Energy bounds for the spin-3/2 Heisenberg chain with bonds from the substitution A → AAB, B → AAA

An infinite chain has spins Sₙ of length 3/2 (ħ = 1). A bond of type A adds Sₙ·Sₙ₊₁ to H, and one of type B adds −2 Sₙ·Sₙ₊₁. The letters are those of the infinite word that A → AAB, B → AAA generates. Bound the ground-state energy per site, e.

Bounds are rounded outwards (lower ones down, upper ones up). Gaps come from the printed bounds.

The word begins AABAABAAAAABAABAAAAABAAB. The letter counts transform by [[2, 3], [1, 0]], with leading eigenvalue 3, so A and B have frequencies 3/4 and 1/4. Counting longer words in the substituted ones gives theirs likewise. Share each term equally among the windows of three spins that hold it. H is the sum of the windows' operators, so e is at least the mean of their lowest levels.

bonds | frequency | operator | lowest level
AA | 1/2 | 0.5 S₁·S₂ + 0.5 S₂·S₃ | −3
AB | 1/4 | 0.5 S₁·S₂ − S₂·S₃ | −3.8031
BA | 1/4 | −S₁·S₂ + 0.5 S₂·S₃ | −3.8031

So e ≥ −3.4016.

On four spins equal shares give −3.3740. Shares may depend on the word, if they still add up along the chain. These optimized and rounded ones do better:

bonds | frequency | operator | lowest level
AAA | 1/4 | 0.25 S₁·S₂ + 0.5 S₂·S₃ + 0.25 S₃·S₄ | −3
AAB | 1/4 | 0.25 S₁·S₂ + 0.75 S₂·S₃ − S₃·S₄ | −5.1257
ABA | 1/4 | 0 | 0
BAA | 1/4 | −S₁·S₂ + 0.75 S₂·S₃ + 0.25 S₃·S₄ | −5.1257

So e ≥ −3.3129.

From above, cut the chain into blocks in symmetrized ground states, so that cut bonds average to zero. For example, open blocks have ground energies −3.750 for A, −4.500 for B, −9.181 for AAA, −10.222 for AAB and −10.862 for ABA. Optimized cuts give e ≤ −1.969 for blocks of up to 2 spins, −2.564 for 4, −2.807 for 6 and −2.889 for 8. With up to six, the main blocks are ABAAB (30% of the spins), BAABA (19%) and ABAAA (16%). After 6 substitutions A and B become blocks of 729 and 729 spins that tile the chain with the frequencies of A and B. On them, matrix-product states of bond dimension 16 have energies of at most −2326.50 and −2326.50, so the mean energy over the mean length gives e ≤ −3.191.

In the optimized lower bounds below, each window may pass to the next any operator on their common spins, which can beat the shares printed above. A gap is the distance to −3.191, as a fraction of |e| ≈ 3.191.

spins | words | equal shares | gap | optimized | gap | time
3 | 3 | −3.4016 | 6.6% | −3.4016 | 6.6% | 0.1 s
4 | 4 | −3.3740 | 5.7% | −3.303 | 3.5% | 0.4 s
5 | 6 | −3.308 | 3.7% | −3.242 | 1.6% | 2 s

Hence −3.242 ≤ e ≤ −3.191. The lower bound comes from the optimized windows of five spins in this table, by a separate certificate that is not printed.